²⁴Na in the d5/2–s1/2–d3/2 shell model with a Gaussian force

²⁴Na is modelled as three protons and five neutrons outside an inert ¹⁶O core, in the finite basis of the orbits 0d5/2, 1s1/2 and 0d3/2 at ε = 0, 0.9 and 5.1 MeV. They interact only through the force v exp(−r₁₂²/b²), for oscillator orbitals of length b, with v = −36, −24, 0 and 0 MeV in triplet-even, singlet-even, triplet-odd and singlet-odd states. Bound the ground-state energy E, the lowest of 20,564 levels.

Bounds are rounded outwards (lower ones down, upper ones up). Gaps come from the printed numbers.

Diagonal elements of the interaction V, in MeV:
d5/2–d5/2, J = 0…5: −1.98, −1.74, −0.71, −1.44, −0.38, −2.82
d5/2–s1/2, J = 2, 3: −1.11, −2.78 (T = 0) and −1.11, 0 (T = 1)
d5/2–d3/2, J = 1…4: −3.80, −2.22, −1.25, −2.82 (T = 0) and 0, −0.36, 0, −1.51 (T = 1)
s1/2–s1/2, J = 0, 1: −1.95, −2.93
s1/2–d3/2, J = 1, 2: −2.78, −1.67 (T = 0) and 0, −0.74 (T = 1)
d3/2–d3/2, J = 0…3: −1.32, −1.64, −0.42, −2.36
Between J = 0 pairs in d5/2, s1/2, d3/2, V ≈ [−1.98, −0.64, −1.62; −0.64, −1.95, −0.52; −1.62, −0.52, −1.32].

Average over all determinants of protons (d5/2)³, neutrons (d5/2)⁵. Pair counts times means of the unrounded V, isospin 0 then 1, are 8.75·(−2.207) + 19.25·(−0.595) for d5/2–d5/2. With Σε = 0, this centroid gives E ≤ −30.76.

H is the sum over 28 pairs of V + (ε₁ + ε₂)/7, whose lowest eigenvalues, with their (J, T), are at least −5.057 (1, 0), −3.635 (3, 0), −3.281 (0, 1) and −3.207 (2, 0). So E ≥ 28·(−5.057) ≥ −141.60. By Yang's bound one pair state holds at most 8·18/(2·24) = 3 pairs, so filling the multiplets gives E ≥ 9·(−5.057) + 19·(−3.635) ≥ −114.58.

Minimizing ⟨H⟩ over two-body density matrices that obey necessary conditions gives a lower bound. Coupled to good angular momentum, the matrix has 63 entries, with ⟨T²⟩ ≥ 2. D, Q and G require ⟨O†O⟩ ≥ 0 for O = aa, a†a† and a†a, and T1 and T2 require ⟨O†O + OO†⟩ ≥ 0 for a†a†a† and a†a†a, in blocks labelled by the rank and isospin of O. Where a row's optimum clearly violates a block not yet imposed, one is named. The last row gives up isospin averaging, to fix exactly Z = 3 valence protons.
conditions | blocks, largest size | E ≥ | gap | violated eigenvalue | time
D | 10, 5 | −107.85 | 925% | G(2, 0): −2.2 | 30 ms
DQ | 20, 5 | −107.85 | 925% | G(2, 0): −2.2 | 50 ms
DG | 22, 8 | −46.66 | 111% | T2(3/2, 1/2): −0.15 | 70 ms
DQG | 32, 8 | −46.66 | 111% | T2(3/2, 1/2): −0.15 | 90 ms
+T1 | 45, 22 | −46.27 | 106% | T2(5/2, 1/2): −0.14 | 0.2 s
+T2 | 60, 66 | −43.40 | 68% | – | 0.7 s
+sharp Z | 64, 130 | −41.66 | 45% | – | 13 s
From above, Hartree–Fock (0.2 s) gives −36.23 and diagonalization (20,564 states, 3 s) gives −38.28. So −41.66 ≤ E ≤ −38.28 MeV, with the lower bound from the +sharp Z row, whose own certificate isn't printed. Gaps to that upper bound are shares of 7.52 MeV, the trial state's gain below the centroid.

In the trial state, the DQG certificate's squares make up its gap of 8.38 MeV (G 83%, D 17%). Of its 12 G blocks, these matter most. Listed, from unrounded values, are the lowest eigenvalue at the DQ optimum, the MeV lost if the block is dropped, its squares' value in the trial state, and the main transitions in its leading square.
block | eigenvalue | loss | value | transitions
(1, 0) | −2.05 | 8.4 | 0.68 | 57% d3/2→d5/2, 21% d3/2→d3/2, 13% s1/2→s1/2
(1, 1) | −0.56 | 4.3 | 2.27 | 49% d3/2→d5/2, 21% d5/2→d5/2, 14% s1/2→s1/2
(2, 1) | −0.43 | 1.7 | 0.88 | 31% d3/2→s1/2, 24% d3/2→d5/2, 19% s1/2→d5/2
(3, 0) | −1.97 | 1.4 | 1.09 | 57% d3/2→d5/2, 17% d3/2→d3/2, 15% d5/2→s1/2
(2, 0) | −2.23 | 0.98 | 0.78 | 69% d3/2→s1/2, 9% s1/2→d3/2, 9% s1/2→d5/2
(3, 1) | −0.55 | 0.30 | 1.12 | 30% d3/2→d5/2, 26% d5/2→d5/2, 23% d5/2→s1/2
(0, 1) | 0.07 | 0.033 | 0.09 | 78% d3/2→d3/2, 14% d5/2→d5/2, 8% s1/2→s1/2

The orbits' occupations (uncertified), and the number of pairs in the fullest J = 0 isotriplet, with I the total spin:
optimum | d5/2 | s1/2 | d3/2 | pairs | ⟨I²⟩
DQ | 4.55 | 1.69 | 1.76 | 19.00 | −268.2
DQG | 5.24 | 1.85 | 0.90 | 1.76 | 0.2
+T1 | 4.89 | 1.91 | 1.19 | 1.65 | 0.1
+T2 | 5.08 | 2.15 | 0.76 | 1.73 | 0.9
Hartree–Fock | 5.65 | 1.81 | 0.54 | 1.03 | 21.4
diagonalization | 5.35 | 2.15 | 0.51 | 1.33 | 6.0

Neighbouring nuclei, with the same H, have these two lower bounds and upper bound:
nucleus | DQG | +T2, proton number fixed exactly | E ≤
²²Na | −32.06 | −29.89 | −26.03
²³Na | −39.28 | −35.86 | −33.36
²⁴Na | −46.66 | −41.66 | −38.28
²⁵Na | −54.14 | −47.25 | −44.76
²⁶Na | −61.43 | −52.74 | −49.70
Removing a neutron from ²⁴Na changes E by 2.42 to 8.30 MeV. E(²³Na) + E(²⁵Na) − 2E(²⁴Na) is between −6.55 and 5.20, which leaves its sign open.